Building Bazley's bound for ¹A₁, ³T₂ and ¹T₂ in two electrons on five charges 1/2 (centred tetrahedron, R = 3 bohr)

Two electrons move in the continuum around fixed point charges: X(2), X(3), X(4) and X(5) form a regular tetrahedron, at a distance R from X(1) at its centre, where R = 3. In atomic units Ĥ = h₁ + h₂ + 1/r₁₂, with h = −∇²/2 − (1/2)/r_X(1) − (1/2)/r_X(2) − (1/2)/r_X(3) − (1/2)/r_X(4) − (1/2)/r_X(5). Energies omit the Coulomb energy among the centres, 4·(1/4)/3 + 6·(1/4)/4.899 ≈ 0.640. The point group is Td, with X(1) at (0, 0, 0) and X(2) at (1.73, 1.73, 1.73) and the others placed by symmetry. In each of the sectors ¹A₁ (totally symmetric), ³T₂ (transforming like z) and ¹T₂, the levels are E₀ ≤ E₁ ≤ …, with each multiplet counted once. Which configurations carry the lower bound on E₀?

Bounds are rounded outwards (lower ones down, upper ones up). Gaps and percentages come from the printed numbers.

The states of h below −0.137 are counted by the eigenvalues above 1 of its Birman–Schwinger kernel. Expanding that in 1425 Sturmians, with a bound on the rest, shows that eigenvalue number 31 is at most 0.968, so there are only 30: 5×a₁ + 6×t₂ + 2×e + t₁. Gaussian orbitals |i⟩ approximate those, and 2×a₁ + 2×t₂ + e more, marked °, allow for correlation. Bounds on their residuals prove h ≥ Σ eᵢ|i⟩⟨i| − 0.137(1 − P), where P projects on all 40. These are the main ones used below, with their radius about the centre of charge, their mean inverse distance from each kind of centre (which shows where they sit) and their e:

orbital | √⟨r²⟩ | ⟨1/r_X(1)⟩ | ⟨1/r_X(2)⟩ | e
1a₁ | 2.43 | 0.63 | 0.33 | −0.7622
1t₂ | 3.62 | 0.34 | 0.32 | −0.5263
2a₁ | 4.82 | 0.40 | 0.24 | −0.3911
2t₂ | 4.97 | 0.24 | 0.24 | −0.3289
1e | 5.4 | 0.22 | 0.21 | −0.3027
3t₂ | 7.3 | 0.19 | 0.17 | −0.2577
3a₁ | 8.0 | 0.21 | 0.18 | −0.2285
4t₂ | 8.1 | 0.15 | 0.15 | −0.1946
6t₂ | 12 | 0.12 | 0.11 | −0.1560
8t₂° | 7.0 | 0.37 | 0.24 | −0.0549

Without repulsion a configuration has its bare energy, the sum of its e. A state with an electron outside P is only known to lie above −0.7622 − 0.137 = −0.8992, a ceiling on every bound from these orbitals. Bazley's projection restores part of the repulsion: by Cauchy–Schwarz, 1/r₁₂ is at least the operator that is (Q r₁₂ Q)⁻¹ on a set Q of configurations and 0 elsewhere, so that replacement lowers every level. A bound is set either by an eigenvalue of the matrix inside Q or by something left outside. Q starts from the lowest configuration. Each later step adds the lowest one outside if that holds the bound down, and otherwise the one that gains most at that step. The first few give a certificate: with their bare energies D on a diagonal and a rounded matrix M ≥ Q r₁₂ Q, completing squares in D + M⁻¹ − x leaves as many negative ones as there are eigenvalues below x. That is done with the exact M⁻¹ and shown rounded, without terms under 0.0005, and rounding M and x can leave it a little below the table's row for the same configurations. The conclusions use each table's last row, and not these short certificates.

¹A₁ has 7·8/2 (a₁⊗a₁) + 8·9/2 (t₂⊗t₂) + 3·4/2 (e⊗e) + 1·2/2 (t₁⊗t₁) = 71 configurations. From above, 64 correlated Gaussians give −1.1847, which leaves 0.3397 to recover from bare (1a₁)².

added to Q | its bare energy | bound set by | E₀ ≥ | recovered
(1a₁)² | −0.7622 − 0.7622 = −1.5244 | Q's matrix | −1.2057 | 93.8%
(1t₂)² | −0.5263 − 0.5263 = −1.0526 | Q's matrix | −1.1996 | 95.6%
1a₁ 2a₁ | −0.7622 − 0.3911 = −1.1533 | Q's matrix | −1.1965 | 96.5%
1t₂ 3t₂ | −0.5263 − 0.2577 = −0.7840 | Q's matrix | −1.1954 | 96.9%
1t₂ 8t₂° | −0.5263 − 0.0549 = −0.5812 | Q's matrix | −1.1945 | 97.1%
1t₂ 6t₂ | −0.5263 − 0.1560 = −0.6823 | Q's matrix | −1.1937 | 97.4%
1a₁ 3a₁ | −0.7622 − 0.2285 = −0.9907 | Q's matrix | −1.1933 | 97.5%
all 71 |  | Q's matrix | −1.1891 | 98.7%

For the first three, with x = −1.199:

rows of M | rows of M⁻¹, to four decimals | diagonal of D + M⁻¹ − x
3.15  −0.81  −0.99 | 0.3506  0.0539  0.0614 | 0.0252
−0.81  4.19  0.95 | 0.0539  0.2581  −0.0398 | 0.4045
−0.99  0.95  4.82 | 0.0614  −0.0398  0.2279 | 0.2736

The quadratic form is about 0.405(v₂ + 0.133v₁ − 0.098v₃)² + 0.270(v₃ + 0.247v₁)² + 0.0015v₁². Outside Q nothing is below 1a₁ 3a₁ at −0.9907, so E₀ ≥ −1.199, against the table's −1.1965.

³T₂ has 7·8 (a₁⊗t₂) + 8·7/2 (t₂⊗t₂) + 8·3 (t₂⊗e) + 8·1 (t₂⊗t₁) + 3·1 (e⊗t₁) = 119 configurations. From above, 128 correlated Gaussians give −1.0544, which leaves 0.2341 to recover from bare 1a₁ 1t₂.

added to Q | its bare energy | bound set by | E₀ ≥ | recovered
1a₁ 1t₂ | −0.7622 − 0.5263 = −1.2885 | 1a₁ 2t₂ | −1.0911 | 84.3%
1a₁ 2t₂ | −0.7622 − 0.3289 = −1.0911 | Q's matrix | −1.0667 | 94.7%
1t₂ 2a₁ | −0.5263 − 0.3911 = −0.9174 | Q's matrix | −1.0634 | 96.2%
1t₂ 2t₂ | −0.5263 − 0.3289 = −0.8552 | Q's matrix | −1.0621 | 96.7%
1a₁ 3t₂ | −0.7622 − 0.2577 = −1.0199 | Q's matrix | −1.0613 | 97.1%
1t₂ 1e | −0.5263 − 0.3027 = −0.8290 | Q's matrix | −1.0607 | 97.3%
1a₁ 8t₂° | −0.7622 − 0.0549 = −0.8171 | Q's matrix | −1.0601 | 97.6%
all 119 |  | Q's matrix | −1.0561 | 99.3%

For the first three, with x = −1.065:

rows of M | rows of M⁻¹, to four decimals | diagonal of D + M⁻¹ − x
4.52  −0.04  −0.92 | 0.2284  0.0013  0.0353 | 0.0049
−0.04  5.23  0.07 | 0.0013  0.1912  −0.0021 | 0.1651
−0.92  0.07  5.95 | 0.0353  −0.0021  0.1736 | 0.3212

The quadratic form is about 0.321(v₃ + 0.110v₁ − 0.006v₂)² + 0.165(v₂ + 0.009v₁)² + 0.0010v₁². Outside Q nothing is below 1a₁ 3t₂ at −1.0199, so E₀ ≥ −1.065, against the table's −1.0634.

¹T₂ has 7·8 (a₁⊗t₂) + 8·9/2 (t₂⊗t₂) + 8·3 (t₂⊗e) + 8·1 (t₂⊗t₁) + 3·1 (e⊗t₁) + 1·2/2 (t₁⊗t₁) = 128 configurations. From above, 128 correlated Gaussians give −0.9996, which leaves 0.2889 to recover from bare 1a₁ 1t₂.

added to Q | its bare energy | bound set by | E₀ ≥ | recovered
1a₁ 1t₂ | −0.7622 − 0.5263 = −1.2885 | 1a₁ 2t₂ | −1.0911 | 68.3%
1a₁ 2t₂ | −0.7622 − 0.3289 = −1.0911 | (1t₂)² | −1.0526 | 81.7%
(1t₂)² | −0.5263 − 0.5263 = −1.0526 | 1a₁ 3t₂ | −1.0199 | 93.0%
1a₁ 3t₂ | −0.7622 − 0.2577 = −1.0199 | Q's matrix | −1.0114 | 95.9%
1t₂ 2t₂ | −0.5263 − 0.3289 = −0.8552 | Q's matrix | −1.0096 | 96.5%
1a₁ 8t₂° | −0.7622 − 0.0549 = −0.8171 | Q's matrix | −1.0082 | 97.0%
1t₂ 1e | −0.5263 − 0.3027 = −0.8290 | Q's matrix | −1.0070 | 97.4%
all 128 |  | Q's matrix | −1.0034 | 98.7%

For the first five, with x = −1.011:

rows of M | rows of M⁻¹, to four decimals | diagonal of D + M⁻¹ − x
3.59  −0.09  0.62  −0.93  −0.57 | 0.3008  0.0029  −0.0429  0.0368  0.0330 | 0.0233
−0.09  5.14  −0.80  −0.28  −0.36 | 0.0029  0.2012  0.0345  0.0082  0.0108 | 0.1211
0.62  −0.80  4.51  −0.10  0.39 | −0.0429  0.0345  0.2354  −0.0002  −0.0192 | 0.1938
−0.93  −0.28  −0.10  7.24  0.29 | 0.0368  0.0082  −0.0002  0.1433  −0.0032 | 0.1344
−0.57  −0.36  0.39  0.29  5.41 | 0.0330  0.0108  −0.0192  −0.0032  0.1906 | 0.3464

The quadratic form is about 0.346(v₅ + 0.095v₁ + 0.031v₂ − 0.055v₃ − 0.009v₄)² + 0.193(v₃ − 0.213v₁ + 0.182v₂ − 0.002v₄)² + 0.134(v₄ + 0.276v₁ + 0.062v₂)² + 0.114(v₂ + 0.062v₁)² + 0.0008v₁². Outside Q nothing is below 1a₁ 4t₂ at −0.9568, so E₀ ≥ −1.011, against the table's −1.0096.

Taking out of the full Q every configuration with an orbital of one symmetry lowers the bounds by:

orbitals | ¹A₁ | ³T₂ | ¹T₂
a₁ | 0.3353 (to bare (1a₁)²) | 0.2324 (to bare 1a₁ 1t₂) | 0.2851 (to bare 1a₁ 1t₂)
t₂ | 0.0099 | 0.2324 (to bare 1a₁ 1t₂) | 0.2851 (to bare 1a₁ 1t₂)
e | 0.0003 | 0.0013 | 0.0023
t₁ | under 0.0001 | 0.0001 | 0.0001

The full bounds took 30 s. In the vector that attains each (uncertified), the slack comes from the projected repulsion and from replacing h by e. Those two parts reach from the unrounded bound up to that vector's own true energy, and so need not add up to the gap to the Gaussians' upper bound. That gap is also given relative to the ionization energy (the ion's ground energy, from a separate trial function, less this level's upper bound: −0.762 + 1.184 = 0.422 for ¹A₁, −0.762 + 1.054 = 0.292 for ³T₂, −0.762 + 0.999 = 0.237 for ¹T₂).

sector | leading weights | true − projected repulsion | ⟨h₁ + h₂⟩ − bare | gap
¹A₁ | (1a₁)² 0.881, 1a₁ 2a₁ 0.081, (1t₂)² 0.031 | 0.2913 − 0.2857 = 0.0056 | 0.0006 | 0.0044 (1.0%)
³T₂ | 1a₁ 1t₂ 0.951, 1a₁ 3t₂ 0.021, 1t₂ 2a₁ 0.015 | 0.2167 − 0.2153 = 0.0014 | 0.0007 | 0.0017 (0.58%)
¹T₂ | 1a₁ 1t₂ 0.834, 1a₁ 3t₂ 0.092, (1t₂)² 0.045 | 0.2422 − 0.2378 = 0.0044 | 0.0010 | 0.0038 (1.6%)